Electrons at fillings 1/5, 4/11 and 3/5 of graphene's N = 2 Landau level, between two metal gates

Spin-polarized electrons on the infinite plane are confined to graphene's N = 2 Landau level, with ν particles per flux quantum. Lengths are in magnetic lengths ℓ, and energies in e²/ℓ. Metal planes lie at distance 8 on both sides. The pair potential is v(r) = Σⱼ (−1)ʲ/√(r² + 256j²), summed over all integers j, with transform v̂(k) = 2π tanh(8k)/k. The level's form factor is F = 1 − (3/4)x + (1/16)x², with x = k². We bound ε, the least interaction energy per particle less the uniform mean field, in this projected model.

Bounds are rounded outwards: lower ones and their terms down, and upper ones (the trial states' energies) up. Gaps and percentages come from the printed numbers.

The guiding centres Rⱼ have a structure factor s = ⟨|Σⱼ exp(ik·Rⱼ)|²⟩/N ≥ 0, averaged over angles and without the mean density's peak. Write x = k² and [f] = ∫s f exp(−x/2) dx. A particle has on average aₘ = 2ν − 2(−1)ᵐ + [Lₘ] ≥ 0 partners of relative angular momentum m, with Laguerre's Lₘ(x). The statistics make aₘ = 0 for even m. Pairs of holes can't be negative in number either, so aₘ ≥ 8 − 4/ν for odd m. With U = (1 − (3/4)x + (1/16)x²)² v̂/(4π), ε = ε₀ + [U]/2, where ε₀ = −½∫U exp(−x/2) dx = −0.31247, rounded down. Since s ≥ 0, any W ≤ U has [W] ≤ [U]. A certificate is a W whose moment the constraints bound from below. Interval arithmetic proves each inequality for all x > 0.

Those are the pair constraints. For three-fermion operators O, ⟨O†O + OO†⟩ ≥ 0 gives matrix conditions on the same unknowns. T2 is for a pair with odd m and a hole with angular momentum j about it, up to some m + j. Its diagonal is aₘ/4 + [ψ] ≥ 1, where ψ = 2(i!/(i + l)!) xˡ Lᵢ⁽ˡ⁾(x)² exp(−x/2), i = min(m, j) and l = |m − j|. T1 is for three particles, up to some total angular momentum, and starts with 3a₁ + a₃ ≥ 16 − 16/(3ν).

ν = 1/5.
W = 0.1129L₀ + 0.0279L₁ + 0.0639L₂ + 0.0524L₃ + 0.0269L₄ + 0.0056L₅ = 0.2896 − 0.4485x + 0.4385x²/2 − 0.216x³/6 + 0.0549x⁴/24 − 0.0056x⁵/120 ≤ U

x | 0.5 | 1 | 1.5 | 2 | 4 | 5.7 | 10 | 13.8
U | 0.2902 | 0.0488 | 0.0001 | 0.0221 | 0.2500 | 0.3243 | 0.0099 | 0.8769
W | 0.1158 | 0.0266 | −0.0001 | 0.0167 | 0.2374 | 0.3235 | −0.0621 | 0.8491

So [W] = 0.2356 − 0.5792ν + 0.0279a₁ + 0.0524a₃ + 0.0056a₅, and ε ≥ −0.31247 + 0.05988 = −0.25259.

ν = 4/11.
W = 0.0688L₀ + 0.0445L₂ + 0.039L₃ + 0.0198L₄ + 0.0025L₅ = 0.1746 − 0.2977x + 0.3053x²/2 − 0.1432x³/6 + 0.0323x⁴/24 − 0.0025x⁵/120 ≤ U

x | 0.5 | 1 | 1.7 | 4 | 7.3 | 10 | 16.9
U | 0.2902 | 0.0488 | 0.0034 | 0.2500 | 0.2424 | 0.0099 | 4.639
W | 0.0610 | 0.0070 | 0.0034 | 0.2219 | 0.2416 | −0.0291 | 4.605

So [W] = 0.1832 − 0.3492ν + 0.039a₃ + 0.0025a₅, and ε ≥ −0.31247 + 0.02810 = −0.28437.

ν = 3/5.
W = 0.0667L₀ + 0.0432L₂ + 0.0375L₃ + 0.0188L₄ + 0.0022L₅ = 0.1684 − 0.2851x + 0.2905x²/2 − 0.1347x³/6 + 0.0298x⁴/24 − 0.0022x⁵/120 ≤ U

x | 0.5 | 1 | 1.7 | 4 | 7.7 | 10 | 18.1
U | 0.2902 | 0.0488 | 0.0034 | 0.2500 | 0.2061 | 0.0099 | 7.336
W | 0.0594 | 0.0073 | 0.0033 | 0.2143 | 0.2044 | −0.0243 | 7.122

So [W] ≥ 0.02885 + 0.0375(a₃ − 4/3) + 0.0022(a₅ − 4/3), and ε ≥ −0.31247 + 0.01442 = −0.29805.

Upper bounds come from Hartree–Fock states. Uniform occupation gives νε₀, and each density wave adds its direct energy less its exchange. Laughlin's 1/p state has aₘ = 0 for m < p, so its energy is at most the largest that the constraints then allow.

State | ν = 1/5 | ν = 4/11 | ν = 3/5
uniform occupation | −0.0624 | −0.1136 | −0.1874
stripes | −0.1939 (period 5.6) | −0.2344 (period 5.5) | −0.2649 (period 5.6)
triangular Wigner crystal | −0.2252 | −0.2220 | −0.2523 (of holes)
triangular crystal of 2-particle bubbles | −0.1910 | −0.2474 | −0.2705 (of holes)
triangular crystal of 3-particle bubbles | −0.1207 | −0.2295 | −0.2639 (of holes)
Laughlin fluid | 0.0345 (1/5) | – | –
triangular crystal of 4-particle bubbles | – | −0.1991 | −0.2486 (of holes)
domains of Laughlin's 1/3 and 2/3 | – | 0.1099 | 0.0009

Optimized lower bounds follow, first from the pair constraints up to a given m, and last with one group of them left out.

Constraints | ν = 1/5 | ν = 4/11 | ν = 3/5 | Time
s ≥ 0 alone | −0.3125 | −0.3125 | −0.3125 | –
m ≤ 1 | −0.3125 | −0.3125 | −0.3125 | 0.03 s
m ≤ 3 | −0.2893 | −0.3038 | −0.3084 | 0.04 s
m ≤ 5 | −0.2523 | −0.2843 | −0.2979 | 0.06 s
m ≤ 7 | −0.2496 | −0.2835 | −0.2969 | 0.08 s
m ≤ 11 | −0.2495 | −0.2831 | −0.2968 | 0.09 s
m ≤ 15 | −0.2492 | −0.2828 | −0.2965 | 0.1 s
m ≤ 19 | −0.2489 | −0.2826 | −0.2964 | 0.2 s
pairs and T1 to 15 | −0.2489 | −0.2825 | −0.2951 | 0.2 s
pairs and T2 to 4 | −0.2489 | −0.2826 | −0.2963 | 0.1 s
pairs and T2 to 10 | −0.2482 | −0.2771 | −0.2914 | 0.5 s
pairs and T1 to 15 and T2 to 16 | −0.2459 | −0.2742 | −0.2892 | 1.6 s
m ≤ 19 without the statistics' zeros | −0.2492 | −0.2841 | −0.2978 | –
m ≤ 19 without aₘ ≥ 0 | −0.3102 | −0.3107 | −0.2964 | –
m ≤ 19 without hole pairs | – | – | −0.3113 | –

With gaps relative to the best trial state's gain over uniform occupation:
At ν = 1/5, −0.2459 ≤ ε ≤ −0.2252 (13%); T1 and T2 close 13% of the gap that pairs leave.
At ν = 4/11, −0.2742 ≤ ε ≤ −0.2474 (20%); T1 and T2 close 24% of the gap that pairs leave.
At ν = 3/5, −0.2892 ≤ ε ≤ −0.2705 (23%); T1 and T2 close 28% of the gap that pairs leave.

The first amplitudes at the relaxations' optima are uncertified, and 0 means under 0.0005.

m | 1 | 3 | 5 | 7
pseudopotential Vₘ | 0.316 | 0.264 | 0.163 | 0.119
ν = 1/5: aₘ with pair constraints | 0 | 0 | 0 | 0.83
with T1 and T2 | 0 | 0 | 0.28 | 1.32
in the best trial state | 0.01 | 0.17 | 0.71 | 1.39
ν = 4/11: aₘ with pair constraints | 1.00 | 0 | 0.62 | 5.38
with T1 and T2 | 1.04 | 0 | 2.04 | 1.56
in the best trial state | 1.08 | 0.58 | 1.38 | 1.85
ν = 3/5: aₘ with pair constraints | 2.15 | 1.33 | 2.13 | 4.73
with T1 and T2 | 2.16 | 1.40 | 3.03 | 2.28
in the best trial state | 2.09 | 1.90 | 2.45 | 2.71